Relaxation rate of a kinetically constrained three-state chain

In equilibrium the sites of an infinite chain independently hold 0, 1 or 2, with probabilities 1/6, 1/2 and 1/3. Site i is redrawn at rate 1 in the surroundings 0·0, 0·1, 0·2, 1·1, 1·2, 2·2 and at rate 2 in the surroundings 2·1 (the dot is site i), and is frozen otherwise. Bound the generator's gap Δ.

All bounds are rounded outwards (lower ones down, upper ones up). The percentage width comes from the printed bounds, as does the percentage after “at least”, which is rounded down.

Minus the generator is H = Σhᵢ, where hᵢ = g(1 − average over site i), and the rate g depends on the context, which is written with a dot for that site. A site with 1 on its right is always mobile, so that string can spread to free any site, and only constants are invariant.

On 2 free sites (in parentheses) between fixed ones, the slowest blocks of H are
0(00,01,02,10,11,12,20,21,22)0: [[10,−3,−2,−3,0,0,−2,0,0], [−1,8,−2,0,−3,0,0,−2,0], [−1,−3,9,0,0,−3,0,0,−2], [−1,0,0,3,0,0,−2,0,0], [0,−1,0,0,3,0,0,−2,0], [0,0,−1,0,0,3,0,0,−2], [−1,0,0,−3,0,0,4,0,0], [0,−1,0,0,−3,0,0,4,0], [0,0,−1,0,0,−3,0,0,4]]/6, characteristic polynomial x(x − 1)⁴(6x² − 12x + 1)², eigenvalues 0, (6 − √30)/6 (×2), 1 (×4), (6 + √30)/6 (×2)
1(00,01,02,11,12,21,22)0: [[5,−3,−2,0,0,0,0], [−1,8,−2,−3,0,−2,0], [−1,−3,9,0,−3,0,−2], [0,−1,0,3,0,−2,0], [0,0,−1,0,3,0,−2], [0,−1,0,−3,0,4,0], [0,0,−1,0,−3,0,4]]/6, characteristic polynomial x(x − 1)²(36x² − 72x + 31)(6x² − 12x + 1), eigenvalues 0, (6 − √30)/6, (6 − √5)/6, 1 (×2), (6 + √5)/6, …

A short certificate, checked exactly, is M = 0.75{h₁,h₂} + 0.25{h₂,h₃} + {h₁,h₃} + ΣᵢΣ_P aᵢ(P) g(P) Pᵢ ≥ 0, where h = Σg(P) P, with one projector P for each context:
context | g | a₁, a₂, a₃ | g − Σa
0·0 | 1 | −0.35, 0.95, 0.22 | 0.18
0·1, 0·2 | 1 | 0.5, 0.25, 0.07 | 0.18
1·1, 1·2, 2·2 | 1 | 0.5, 0.3, 0.02 | 0.18
2·1 | 2 | 1.1, 0.7, 0.02 | 0.18
The anticommutators have total weight 1 at each distance up to 2, as in H², and farther terms commute and have products ≥ 0. So the translates of M add up to at most H² − 0.18H, and Δ ≥ 0.18.

Upper bounds. A test function Σₓe^(ikx)uₓ gives Δ ≤ f/S, its Dirichlet form over its variance, per site. Below, [w] is 1 where the string w occurs and 0 elsewhere. For u = [10] at k = π, f sums probability × rate × |change|² over one direction of each move that contributes: 0(1→0)0 1/72 × 1/6 × 1; 0(2→1)0 1/108 × 1/2 × 1; 1(1→0)1 1/8 × 1/6 × 1; 1(1→0)2 1/12 × 1/6 × 1; 1(2→0)1 1/12 × 1/6 × 1; 1(2→0)2 1/18 × 1/6 × 1. S is the Fourier sum of the covariances at all distances. The best few distinct bounds from each length of string, with k the best multiple of π/2 or π/3 for each u:
u | mean | covariance at distance 0, 1, … | k | S | f | Δ ≤
[0] | 1/6 | 5/36 | 0 | 5/36 | 185/1296 | 37/36
[00] | 1/36 | 35/1296, 5/1296 | 0 | 5/144 | 5/144 | 1
[10] | 1/12 | 11/144, −1/144 | π | 13/144 | 7/108 | 28/39
[100] | 1/72 | 71/5184, −1/5184, −1/5184 | π | 71/5184 | 1/81 | 64/71
[200] | 1/108 | 107/11664, −1/11664, −1/11664 | π | 107/11664 | 25/2916 | 100/107
Optimizing u on 1, 2, 3, 4, 5 sites (2, 6, 18, 54, 162 parameters, 0.1 s) gives Δ ≤ 37/36, 0.587, 0.4999, 0.49506, 0.49484 at k = 0, π, π, π, π.

Lower bounds. Let εₘ be the least nonzero level of m consecutive terms with the worst fixed boundary. Terms more than 1 apart commute, so their products are ≥ 0, and ‖h‖ ≤ 2. Squaring the block and adding its translates, as Knabe did, then gives Δ ≥ (mεₘ − 2)/(m − 1), which no length below makes positive. More flexibly, a semidefinite program makes Σᵢⱼhᵢhⱼ/(m − |i − j|) − γΣhᵢ/m + Y⊗1 − 1⊗Y ≥ 0 on the block, where Y acts on the excited states of m − 1 terms, within each class of strings that they connect. Over all translates Y cancels and only distant products are missing, so H² ≥ γH and Δ ≥ γ.
m | largest matrix | εₘ ≥ | that boundary | unknowns in Y | γ | seconds
2 | 9 | 0.0871 | 0…0 | 21 | fails (≈ −0.75) | 0.03
3 | 27 | 0.0135 | 1…0 | 294 | 0.384 | 0.1
4 | 81 | 0.0145 | 1…0 | 3159 | 0.49457 | 9
5 | 243 | 0.0146 | 1…0 | – | not run | 0.2

What mattered at m = 3. Each version of that inequality is limited by a worst block state (uncertified), whose products at distance 0, 1, … add up to about the best γ, in units of its energy. With Y = 0 it has 8, 52, 40% of its energy on successive terms, whereas Y forces equal shares.
version | % of its energy in the leading contexts | products by distance | γ
Y = 0 | 0·0: 84, 2·1: 7, 0·1: 5, 0·2: 3, the rest: 1 | 1.073, −1.573, ≈0 | none
no products beyond distance 1 | 0·0: 99, 0·1: <1, the rest: 1 | 1.001, −1.704 | none
full | 0·0: 43, 0·1: 16, 1·1: 14, 0·2: 11, the rest: 16 | 1.032, −0.925, 0.277 | 0.384

So 0.49457 ≤ Δ ≤ 0.49484, a width of 0.055% of the upper bound. The level ε₅ ≤ 0.0147, with ≈0, 1, 10, 52, 37% of its energy on successive terms, lies at least 97% below Δ: the ends put it inside the bulk gap.